A wire network of nine cells at flux 1/6 per square

· · 1 · · ·
· 2 2 · · ·
· 2 3 4 5 6
· 7 7 · · ·
8 9 · · · ·

Equal digits mark the unit squares of one cell, and thin wires follow the cells' outlines. With f = 1/6 flux quanta per square, bound the lowest eigenvalue λ of (−i d/ds − a)², where a is the vector potential along a wire and junctions are Kirchhoff. In a superconductor, λ sets the Little–Parks shift of Tc.

Bounds are rounded outwards (lower ones down, upper ones up). Percentages come from the printed bounds.

From the picture's lower left corner, the junctions are at A(2, 4), B(3, 4), C(3, 3), D(4, 3), E(5, 3), F(1, 2), G(2, 2), H(3, 2), I(4, 2), J(5, 2), K(1, 1), L(2, 1), M(1, 0). A ring of length P whose flux is δ from an integer costs at least (2πδ/P)². Share out each wire's kinetic energy among rings:

cells enclosed | wires | P | flux | level | share | share×level ≥
1 | AB AB′ | 4 | 1/6 | π²/144 | 2/3 | 0.0456
2 | AB AF BC CG FG | 8 | 1/2 | π²/64 | 1/3 | 0.0514
3 | CG CH GH | 4 | 1/6 | π²/144 | 1/6 | 0.0114
4 | CD CH DI HI | 4 | 1/6 | π²/144 | 1/6 | 0.0114
5 | DE DI EJ IJ | 4 | 1/6 | π²/144 | 1/6 | 0.0114
6 | EJ EJ′ | 4 | 1/6 | π²/144 | 1/3 | 0.0228
7 | FG FK GH HL KL | 6 | 1/3 | π²/81 | 1/3 | 0.0406
8 | KM KM′ | 4 | 1/6 | π²/144 | 1/3 | 0.0228
9 | KL KM LM | 4 | 1/6 | π²/144 | 1/6 | 0.0114
1, 2 | AB′ AF BC CG FG | 10 | 2/3 | π²/225 | 1/6 | 0.0073
3, 4 | CD CG DI GH HI | 6 | 1/3 | π²/81 | 1/6 | 0.0203
4, 5 | CD CH DE EJ HI IJ | 6 | 1/3 | π²/81 | 1/6 | 0.0203
5, 6 | DE DI EJ′ IJ | 6 | 1/3 | π²/81 | 1/6 | 0.0203
7, 9 | FG FK GH HL KM LM | 8 | 1/2 | π²/64 | 1/6 | 0.0257
8, 9 | KL KM′ LM | 6 | 1/3 | π²/81 | 1/3 | 0.0406
3, 4, 5 | CD CG DE EJ GH HI IJ | 8 | 1/2 | π²/64 | 1/6 | 0.0257
4, 5, 6 | CD CH DE EJ′ HI IJ | 8 | 1/2 | π²/64 | 1/6 | 0.0257
1, 2, 3, 4, 7, 9 | AB′ AF BC CD DI FK HI HL KM LM | 16 | 3/2 | π²/256 | 1/6 | 0.0064

No wire's shares may exceed 1 in all, and each wire collects share×level from every ring through it. The phase θ is for later.

wire | cells beside it | ℓ | θ = 2πf∫x dy | share used | cost per probability
AB | 1, 2 | 1 | 0 | 1 | 0.0456 + 0.0514 = 0.0970
AB′ | 1 | 3 | −π/3 | 1 | 0.0456 + 0.0073 + 0.0064 = 0.0593
AF | 2 | 3 | −2π/3 | 2/3 | 0.0514 + 0.0073 + 0.0064 = 0.0651
BC | 2 | 1 | −π | 2/3 | 0.0514 + 0.0073 + 0.0064 = 0.0651
CD | 4 | 1 | 0 | 1 | 0.0114 + 0.0203 + 0.0203 + 0.0257 + 0.0257 + 0.0064 = 0.1098
CG | 2, 3 | 2 | −2π/3 | 1 | 0.0514 + 0.0114 + 0.0073 + 0.0203 + 0.0257 = 0.1161
CH | 3, 4 | 1 | −π | 2/3 | 0.0114 + 0.0114 + 0.0203 + 0.0257 = 0.0688
DE | 5 | 1 | 0 | 5/6 | 0.0114 + 0.0203 + 0.0203 + 0.0257 + 0.0257 = 0.1034
DI | 4, 5 | 1 | −4π/3 | 5/6 | 0.0114 + 0.0114 + 0.0203 + 0.0203 + 0.0064 = 0.0698
EJ | 5, 6 | 1 | −5π/3 | 5/6 | 0.0114 + 0.0228 + 0.0203 + 0.0257 = 0.0802
EJ′ | 6 | 3 | −2π | 2/3 | 0.0228 + 0.0203 + 0.0257 = 0.0688
FG | 2, 7 | 1 | 0 | 1 | 0.0514 + 0.0406 + 0.0073 + 0.0257 = 0.1250
FK | 7 | 1 | −π/3 | 2/3 | 0.0406 + 0.0257 + 0.0064 = 0.0727
GH | 3, 7 | 1 | 0 | 1 | 0.0114 + 0.0406 + 0.0203 + 0.0257 + 0.0257 = 0.1237
HI | 4 | 1 | 0 | 1 | 0.0114 + 0.0203 + 0.0203 + 0.0257 + 0.0257 + 0.0064 = 0.1098
HL | 7 | 2 | −π | 2/3 | 0.0406 + 0.0257 + 0.0064 = 0.0727
IJ | 5 | 1 | 0 | 5/6 | 0.0114 + 0.0203 + 0.0203 + 0.0257 + 0.0257 = 0.1034
KL | 7, 9 | 1 | 0 | 5/6 | 0.0406 + 0.0114 + 0.0406 = 0.0926
KM | 8, 9 | 1 | −π/3 | 5/6 | 0.0228 + 0.0114 + 0.0257 + 0.0064 = 0.0663
KM′ | 8 | 3 | 0 | 2/3 | 0.0228 + 0.0406 = 0.0634
LM | 9 | 2 | −2π/3 | 5/6 | 0.0114 + 0.0257 + 0.0406 + 0.0064 = 0.0841

The cheapest wire bounds the whole, so λ ≥ 0.0593, set by AB′. From above, London's trial state has constant modulus. If its phase winds (0, 1, 0, 0, 0, 0, 0, 0, 0) times around the cells, its loop currents 2πj obey Kirchhoff's equations, with lengths as resistances and winding − flux as the source:

4j₁ − j₂ = −1/6
−j₁ + 8j₂ − 2j₃ − j₇ = 1 − 1/2
−2j₂ + 4j₃ − j₄ − j₇ = −1/6
−j₃ + 4j₄ − j₅ = −1/6
−j₄ + 4j₅ − j₆ = −1/6
−j₅ + 4j₆ = −1/6
−j₂ − j₃ + 6j₇ − j₉ = −1/3
4j₈ − j₉ = −1/6
−j₇ − j₈ + 4j₉ = −1/6

Thus j ≈ (−0.0332, 0.0337, −0.0620, −0.0761, −0.0759, −0.0606, −0.0728, −0.0604, −0.0750), and Σj×(right side) ≈ 0.1150. Times 4π², over the total length 32, this gives λ ≤ 0.1419. The windings (0, 1, 0, 0, 0, 0, 1, 0, 0) give the next-lowest value, 0.2037.

Solving on each wire gives an exact count. The levels below k² number Σ⌊kℓ/π⌋ plus the negative pivots of the Hermitian matrix with diagonal Σ cot kℓ and off-diagonals −Σexp(iθ)/sin kℓ.

Here every kℓ is below π, so only the pivots count.

k | pivots, A to M | count
0.3549 | 3.81, 2.57, 6.03, 6.72, 4.72, 4.85, 4.77, 5.16, 4.33, 0.890, 5.78, 2.36, 0.00046 | 0
0.355 | 3.81, 2.57, 6.03, 6.72, 4.72, 4.85, 4.77, 5.15, 4.33, 0.888, 5.77, 2.35, −0.0075 | 1

The count gives 0.125954 ≤ λ ≤ 0.126025. The rings reach 47% of that upper bound, and London's exceeds it by 13%.

The three methods at this and other fields:

flux f | rings' bound, best shares | λ | London's bound | windings
1/12 | 0.0297 | 0.0598 to 0.0599 | 0.0641 | (0, 0, 0, 0, 0, 0, 0, 0, 0)
1/6 | 0.0609 | 0.125954 to 0.126025 | 0.142 | (0, 1, 0, 0, 0, 0, 0, 0, 0)
1/4 | 0.0859 | 0.170 to 0.171 | 0.223 | (0, 1, 0, 0, 0, 0, 1, 0, 0)
1/3 | 0.0521 | 0.226 to 0.227 | 0.341 | (0, 1, 0, 1, 0, 0, 1, 0, 0)
5/12 | 0.0610 | 0.278 to 0.279 | 0.436 | (0, 1, 1, 0, 1, 0, 1, 1, 0)
1/2 | 0.111 | 0.275 to 0.276 | 0.433 | (0, 2, 0, 1, 0, 1, 1, 0, 1)